Squares of differential operators for a quartic dispersion

(a) On the line, with p = −i d/dx, let H = p⁴ − 3p² + (1/2)x⁴ + 2x². Enclose E₀, the infimum of ⟨H⟩.
(b) As in (a), with H = p⁴ − 3p² + (1/2)x⁴ + 3x².

Bounds are rounded outwards (lower ones down, upper ones up). Gaps and percentages come from the rounded numbers as printed.

(a) H is real, so take ψ real. Products are reduced by parts: ∫fψψ′ = −½∫f′ψ², ∫fψ′ψ″ = −½∫f′ψ′² and ∫fψψ″ = ∫(½f″ψ² − fψ′²).

The squares
  ‖ψ″ + (8/5)ψ‖² = ⟨p⁴ − (16/5)p² + 64/25⟩
  (1/2)‖x²ψ‖² = ⟨(1/2)x⁴⟩
  (1/5)‖ψ′ + 3xψ‖² = ⟨(1/5)p² + (9/5)x² − 3/5⟩
  (1/5)‖xψ‖² = ⟨(1/5)x²⟩
add up to ⟨H + 49/25⟩, so E₀ ≥ −49/25 = −1.96.

Mixing xψ′ into the squares does better:
  ‖ψ″ + (7/10)x²ψ + (7/6)xψ′ + (4/3)ψ‖² = ⟨p⁴ − (7/180)px²p − (23/6)p² + (49/100)x⁴ − (7/12)x² + 73/45⟩
  (1/100)‖x²ψ + (5/3)xψ′‖² = ⟨(1/36)px²p + (1/100)x⁴ − (1/20)x²⟩
  (1/90)‖xψ′ + ψ‖² = ⟨(1/90)px²p⟩
  (5/6)‖ψ′ + (44/25)xψ‖² = ⟨(5/6)p² + (968/375)x² − 22/15⟩
  (13/250)‖xψ‖² = ⟨(13/250)x²⟩
These add up to ⟨H + 7/45⟩, so E₀ ≥ −7/45 > −0.156.

The state e^(−3x²/4) has ⟨p⁴⟩ = 27/16, ⟨p²⟩ = 3/4, ⟨x⁴⟩ = 1/3 and ⟨x²⟩ = 1/3, so E₀ ≤ 27/16 − 9/4 + 1/6 + 2/3 = 13/48 < 0.271.

The state (1 − x²/4)e^(−x²/2) has ⟨p⁴⟩ = 131/68, ⟨p²⟩ = 29/34, ⟨x⁴⟩ = 19/68 and ⟨x²⟩ = 31/102, so E₀ ≤ 131/68 − 87/34 + 19/136 + 31/51 = 47/408 < 0.116.

So −0.156 ≤ E₀ ≤ 0.116, a gap of 12% of the height above the least value of H's Weyl symbol (2.30). Numerically (uncertified) E₀ ≈ 0.0509. On the same scale the lower bounds −1.960 and −0.156 miss it by 87% and 9.0%, and the upper bounds 0.271 and 0.116 by 9.6% and 2.8%.

(b) The squares
  ‖ψ″ + (5/3)ψ‖² = ⟨p⁴ − (10/3)p² + 25/9⟩
  (1/2)‖x²ψ‖² = ⟨(1/2)x⁴⟩
  (1/3)‖ψ′ + 3xψ‖² = ⟨(1/3)p² + 3x² − 1⟩
add up to ⟨H + 16/9⟩, so E₀ ≥ −16/9 > −1.78.

Mixing xψ′ into the squares does better:
  ‖ψ″ + (7/10)x²ψ + (7/6)xψ′ + (7/5)ψ‖² = ⟨p⁴ − (7/180)px²p − (119/30)p² + (49/100)x⁴ − (49/100)x² + 259/150⟩
  (1/100)‖x²ψ + (5/3)xψ′ + 2ψ‖² = ⟨(1/36)px²p + (1/100)x⁴ − (1/100)x² + 1/150⟩
  (1/90)‖xψ′‖² = ⟨(1/90)px²p⟩
  (29/30)‖ψ′ + (55/29)xψ‖² = ⟨(29/30)p² + (605/174)x² − 11/6⟩
  (2/87)‖xψ‖² = ⟨(2/87)x²⟩
These add up to ⟨H − 1/10⟩, so E₀ ≥ 1/10 = 0.1.

The state e^(−3x²/4) has ⟨p⁴⟩ = 27/16, ⟨p²⟩ = 3/4, ⟨x⁴⟩ = 1/3 and ⟨x²⟩ = 1/3, so E₀ ≤ 27/16 − 9/4 + 1/6 + 1 = 29/48 < 0.61.

The state (1 − x²/4)e^(−x²/2) has ⟨p⁴⟩ = 131/68, ⟨p²⟩ = 29/34, ⟨x⁴⟩ = 19/68 and ⟨x²⟩ = 31/102, so E₀ ≤ 131/68 − 87/34 + 19/136 + 31/34 = 57/136 < 0.42.

So 0.10 ≤ E₀ ≤ 0.42, a gap of 12% of the height above the least value of H's Weyl symbol (2.62). Numerically (uncertified) E₀ ≈ 0.369. On the same scale the lower bounds −1.78 and 0.10 miss it by 82% and 10%, and the upper bounds 0.61 and 0.42 by 9.2% and 1.9%.